Quantum free energy of two quartic oscillators with a biquadratic coupling at T = 1

With ħ and Boltzmann's constant 1, H = (p_x² + p_y²)/2 + V on the whole plane, and V = (1/2)x² + y² + x⁴ + y⁴ + x²y². Bound F = −T ln Z, where Z = tr e^(−H/T).

Bounds are rounded outwards (lower ones down, upper ones up), and the gaps between them come from the printed numbers, unless stated otherwise.

Take a Gaussian state centred at 0 with covariances [3/11, 0; 0, 3/11] in position and [7/5, 0; 0, 7/5] in momentum. By Wick, ⟨x⁴⟩ = 27/121, ⟨x²y²⟩ = 9/121, ⟨y⁴⟩ = 27/121, ⟨x²⟩ = 3/11 and ⟨y²⟩ = 3/11, so ⟨H⟩ = 7/5 + 27/121 + 9/121 + 27/121 + 3/22 + 3/11 = 2819/1210. The covariances' product has eigenvalues (n + ½)² = 21/55, 21/55, and those Bose occupations give the entropy S = Σ[(n + 1)ln(n + 1) − n ln n] ≈ 0.7534. Any state has ⟨H⟩ − TS ≥ F (Gibbs–Bogoliubov), so F ≤ 1.5764.

Oscillator states |n,m⟩ of frequencies 7/3 and 7/3 have ⟨H⟩ = (27/98)n² + (9/49)nm + (27/98)m² + (257/147)n + (577/294)m + 38/21, whose lowest values are 1.810, 3.833, 4.048, 6.255, 6.408, 6.837. By Peierls's inequality their Boltzmann factors sum to at most Z, so all those with n, m ≤ 17 together give F ≤ 1.5711.

From below, V = (13/10)x² + (9/5)y² − 8/25 + P with P = (x² − 2/5)² + (y² − 2/5)² + (xy)² ≥ 0. Dropping P lowers every level, and leaves a harmonic well with floor −8/25 and ω² = 13/5, 18/5. The floor plus Σ T ln(2 sinh(ω/2T)), about −0.3200 + 0.5838 + 0.7862, gives F ≥ 1.0500.

Golden–Thompson, tr e^(A+B) ≤ tr e^A e^B, puts F above its classical value: Z ≤ (T/2π) ∫e^(−V/T). The first factor is 0.159155, and interval arithmetic puts the integral at most 2.00948, so F ≥ 1.1400.

Jensen's inequality for paths about their centroid (Feynman–Hibbs) smears V with variance 1/(12T) = 1/12 into x⁴ + x²y² + y⁴ + (13/12)x² + (19/12)y² + 25/144. The same formula then bounds Z from below, with an integral of at least 1.3101, so F ≤ 1.5678.

Another split, picked for its gap in a larger basis, is V = (11/2)x² + 5y² − 41/4 + P with P = (x² − 5/2)² + (y² − 2)² + (xy)². Now keep P, and let Π project on the harmonic well's states of few quanta. The levels of ΠHΠ bound F from above. Replacing P by the smaller PΠ(ΠPΠ)⁻¹ΠP (Bazley–Fox) bounds it from below, and changes only finitely many harmonic levels, so the rest sum exactly. Gaps are relative to the estimated mean energy above V's minimum, Δ ≈ 2.31.
quanta | states | F ≥ | F ≤ | gap/Δ | time
1 | 3 | −1.819 | 1.818 | 157% | <0.01 s
2 | 6 | 0.542 | 1.608 | 46% | <0.01 s
4 | 15 | 1.5369 | 1.5454 | 0.37% | <0.01 s
6 | 28 | 1.54314 | 1.54374 | 0.026% | <0.01 s
8 | 45 | 1.543370 | 1.543396 | 0.0011% | 0.01 s
12 | 91 | 1.5433790 | 1.5433793 | 1.3×10⁻⁵% | 0.02 s
With 15 states the first levels lie in [1.7862, 1.7871], [3.804, 3.811], [4.00, 4.02], [6.16, 6.18], [6.279, 6.289], [6.65, 6.69]. With the first split, 45 states would leave an unrounded gap of 0.055% of Δ. That split's harmonic bound beats the first row's lower bound.

These are the bounds on F over a range of temperatures, with each simple method's parameters chosen anew.
T | harmonic: F ≥ | classical: F ≥ | 91 states | Gaussian: F ≤ | Peierls: F ≤ | Hibbs: F ≤
2 | −0.627 | −0.011 | [0.261, 0.262] | 0.353 | 0.318 | 0.268
1 | 1.050 | 1.140 | [1.543, 1.544] | 1.577 | 1.572 | 1.568
1/2 | 1.417 | 1.158 | [1.771, 1.772] | 1.790 | 1.789 | 1.890
1/4 | 1.455 | 0.881 | [1.786, 1.787] | 1.803 | 1.802 | 2.436